Cutting tetraphenylene into fragments: lower bounds in the Hubbard model

The molecule is C₂₄H₁₆, with the SMILES C1=CC=C2C(=C1)C1=CC=CC=C1C1=CC=CC=C1C1=CC=CC=C21. Its 24 carbons, numbered in that order, have one π orbital each, and the 28 bonds are 1–2–3–4–5–6, 7–8–…–24, 1–6, 4–24, 5–7, 7–12, 13–18 and 19–24. The Hamiltonian is H = −t Σ hᵢⱼ + U Σ nᵢ↑nᵢ↓, where hᵢⱼ = Σσ (c†ᵢσ cⱼσ + h.c.) hops along a bond. Here t = 1 and U = 4, so energies are in units of t.

We bound E₀, the lowest energy of this finite lattice model with 24 π electrons, using interacting pieces of at most six atoms.

Bounds are rounded outwards (lower ones down, upper ones up), unless marked “about”. Gaps and percentages come from the printed numbers.

From above, the best determinant found, which breaks spin symmetry with |n↑ − n↓| up to 0.76, gives −12.905 and a matrix-product state of bond dimension 300 gives E₀ ≤ −15.807, with a hopping energy of −27.1. For a lower bound, put xᵢ = nᵢ − 1 and qᵢ = xᵢ²/2. Since Σxᵢ = 0, the on-site terms equal 4Σqᵢ. If H is cut into pieces, E₀ is at least the sum of their lowest eigenvalues, each taken over all electron numbers N and spins S (Anderson's bound).

Start with the hexagons with linking pieces. A linking piece is a bond that those rings miss, with its neighbours if that makes at most six. Each term is shared equally among those of the eight pieces that contain it. Like pieces share a row.

piece | how many | N, S | energy ≥
−(h₁₂ + h₁₆ + h₂₃) − (1/2)(h₃₄ + h₅₆) − (1/3)h₄₅ + 4(q₁ + q₂) + 2(q₃ + q₆) + (4/3)(q₄ + q₅) | 4 | 6, 0 | −3.014
−(1/2)(h₃₄ + h₂₃,₂₄) − (1/3)(h₄₅ + h₁₉,₂₄) − h₄,₂₄ + 2(q₃ + q₂₃) + (4/3)(q₄ + q₅ + q₁₉ + q₂₄) | 4 | 6, 0 | −1.936

So E₀ ≥ −4×3.014 − 4×1.936 = −19.800. The pieces' ground states disagree: ⟨h₄₅⟩ is 0.58 in {3, 4, 5, 19, 23, 24} but 1.23 in {1, 2, 3, 4, 5, 6} (the symmetry-averaged trial state has 0.96), and ⟨q₄⟩ is 0.030 in {4, 5, 6, 7, 8, 12} but 0.181 in {3, 4, 5, 19, 23, 24} (the trial state has 0.129). Moving a little of a term to the piece where it contributes the higher energy raises the sum.

The next table tunes the shares, then adds a free-electron piece that spans the whole graph (its minimum is −Σ|one-electron levels|), and then lets overlapping pieces trade terms Sᵢ·Sⱼ, xᵢxⱼ and longer hops that cancel in the sum.

pieces | how many | atoms in each | equal | tuned | free piece | trades | gap/hopping energy | seconds
bonds | 28 | 2 | −37.04 | −36.93 | −27.85 | −27.85 | 44% | 0.8
stars (an atom and its neighbours) | 24 | 3–4 | −22.09 | −19.36 | −19.36 | −19.33 | 13% | 1
connected triples | 40 | 3 | −24.25 | −22.17 | −21.51 | −21.48 | 21% | 1.5
hexagons with linking pieces | 8 | 6 | −19.80 | −17.48 | −17.48 | −17.24 | 5.3% | 9.7
connected sets of four | 68 | 4 | −24.24 | −18.83 | −18.83 | −18.15 | 8.6% | 8.8
bonds with all their neighbours | 28 | 4–6 | −21.66 | −18.44 | −18.44 | −17.67 | 6.9% | 23

For the hexagons with linking pieces, the three steps remove 58%, 0% and 6% of the equal shares' gap. Without the free piece, the tuned bonds do worse than simply dropping U, which gives about −33.54.

Here is a whole certificate on the hexagons with linking pieces, with the shares from the column “trades” rounded. One piece is left with no terms. Copies are images under the symmetries of H. A piece's slack is its mean in the symmetry-averaged trial state less its bound.

piece | copies | N, S | energy ≥ | slack
−(h₁₂ + h₁₆ + h₂₃) − 0.55(h₃₄ + h₅₆) + 4(q₁ + q₂) + 3.65(q₃ + q₆) + 0.1(q₄ + q₅) − 0.3(x₃x₄ + x₅x₆) + 0.1(x₃x₅ + x₄x₆) − 0.2x₄x₅ − 0.25(S₃·S₄ + S₅·S₆) − 0.2(S₃·S₅ + S₄·S₅ + S₄·S₆) | 4 | 4, 0 or 8, 0 | −2.391 | 0.076
−0.45(h₃₄ + h₂₃,₂₄) − 0.5(h₄₅ + h₁₉,₂₄) − h₄,₂₄ + 0.35(q₃ + q₂₃) + 3.7(q₄ + q₂₄) + 0.2(q₅ + q₁₉) + 0.3(x₃x₄ + x₂₃x₂₄) − 0.1(x₃x₅ + x₁₉x₂₃) + 0.1(x₄x₅ + x₁₉x₂₄) + 0.25(S₃·S₄ + S₂₃·S₂₄) + 0.2(S₃·S₅ + S₁₉·S₂₃) + 0.1(S₄·S₅ + S₁₉·S₂₄) | 4 | 6, 0 | −1.936 | 0.299

So E₀ ≥ −4×2.391 − 4×1.936 = −17.308. The slacks of all copies add up to 1.500, which is this certificate's gap up to rounding, and 80% of that lies in the piece on {3, 4, 5, 19, 23, 24} and its images. The best entry in the table of all the cuts gives −17.24 ≤ E₀ ≤ −15.807.